Quantum Max Cut on a 4×4 grid, with weights

On 16 qubits, hᵢⱼ = (1 − SWAPᵢⱼ)/2 projects on a singlet. Bound the top eigenvalue λ of Σ w hᵢⱼ over the 24 edges:
w = 3 on 6–7, 6–10, 7–11, 10–11
w = 2 on 2–3, 2–6, 3–7, 5–6, 5–9, 7–8, 8–12, 9–10, 10–14, 11–12, 11–15, 14–15
w = 1 on 1–2, 1–5, 3–4, 4–8, 9–13, 12–16, 13–14, 15–16

Bounds are rounded outwards (lower ones down, upper ones up). Percentages come from the printed bounds, and the share of λ that the cut achieves is rounded down.

Any state's score bounds λ from below. A maximum cut, {1,3,6,8,9,11,14,16} | {2,4,5,7,10,12,13,15}, takes every edge, and scores 44/2 as a product state. Singlets on the matching 2–3, 5–9, 6–10, 7–11, 8–12, 14–15 leave 1/4 on the other edges, and score 14 + 30/4 = 21.5.

From above, a star of d edges has Σh ≤ (d+1)/2, so the positive parts of 2⟨h⟩ − 1 form a fractional matching. Its dual, yᵢ + yⱼ ≥ w with y = 2 on {6,11} and 1 on {2,3,5,7,8,9,10,12,14,15} (0 elsewhere), gives λ ≤ (44 + 14)/2 = 29.

Squares of Hermitian operators are nonnegative, and expand by h² = h and {hᵢⱼ, hᵢₖ} = (hᵢⱼ + hᵢₖ − hⱼₖ)/2. Images are under the 8 symmetries generated by (1 4)(2 3)(5 8)(6 7)(9 12)(10 11)(13 16)(14 15) and (2 5)(3 9)(4 13)(7 10)(8 14)(12 15).
  (7 − 4(h₁,₂ + h₂,₃) − 3h₂,₆)² = 49 − 26(h₁,₂ + h₂,₃) − 21h₂,₆ − 8h₁,₃ − 6(h₁,₆ + h₃,₆), weight 12, 8 images
  (9 − 3(h₂,₆ + h₅,₆) − 4(h₆,₇ + h₆,₁₀))² = 81 − 28.5(h₂,₆ + h₅,₆) − 36(h₆,₇ + h₆,₁₀) − 4.5h₂,₅ − 6(h₂,₇ + h₂,₁₀ + h₅,₇ + h₅,₁₀) − 8h₇,₁₀, weight 13, 4 images
The weighted sum is ≥ 0, with constant 8×12×49 + 4×13×81 = 8916. Dropping non-edges, each coefficient of −h should reach 312w:
  8 edges like 1–2: 12×26 = 312
  2–3, 5–9, 8–12, 14–15: 2×12×26 = 624
  8 edges like 2–6: 12×21 + 13×28.5 = 622.5, short by 1.5 each
  6–7, 6–10, 7–11, 10–11: 2×13×36 = 936
Since h ≤ 1, λ ≤ (8916 + 12)/312 < 28.6154.

Diagonalization certifies 27.2457 ≤ λ ≤ 27.2458. Measured from the lower end, the stars are 6.4% off and these squares 5.0%. At level k of a hierarchy, a semidefinite program finds the best sum of squares of degree-k polynomials in Paulis or swaps:
  Pauli level 1 (21 moments): λ ≤ 44.0001, 61% off
  swap level 1 (757 moments, 0.6 s): λ ≤ 27.6012, 1.3% off
  Pauli level 2 (757 moments, 2 s): λ ≤ 27.4848, 0.88% off

Uncertified ⟨h⟩ at swap level 1 (in brackets, the top eigenstate), for one edge of each symmetry class: 0.67 (0.64) on 1–2, 0.70 (0.70) on 2–3, 0.57 (0.57) on 2–6, 0.63 (0.62) on 6–7.

Total spin 8 scores 0. For each lower total spin S, the top eigenvalue, and its bound from swap level 1 with ⟨hS²⟩ = S(S+1)⟨h⟩ imposed:
  S = 7, irrep [15,1], dimension 16 − 1 = 15: x/2 ≈ 8.413, where x³ − 25x² + 148x − 176 = 0; bound 8.413
  S = 6, irrep [14,2], dimension 120 − 16 = 104: 14.345; bound 14.579
  S = 5, irrep [13,3], dimension 560 − 120 = 440: 18.230; bound 18.844
  S = 4, irrep [12,4], dimension 1820 − 560 = 1260: 21.481; bound 22.291
  S = 3, irrep [11,5], dimension 4368 − 1820 = 2548: 24.136; bound 24.847
  S = 2, irrep [10,6], dimension 8008 − 4368 = 3640: 25.980; bound 26.458
  S = 1, irrep [9,7], dimension 11440 − 8008 = 3432: 26.820; bound 27.294
  S = 0, irrep [8,8], dimension 12870 − 11440 = 1430: 27.246; bound 27.602
Only S = 0 and 1 have bounds reaching λ.

By the printed squares alone, the cut achieves 22/28.6154 ≥ 76.8% of λ.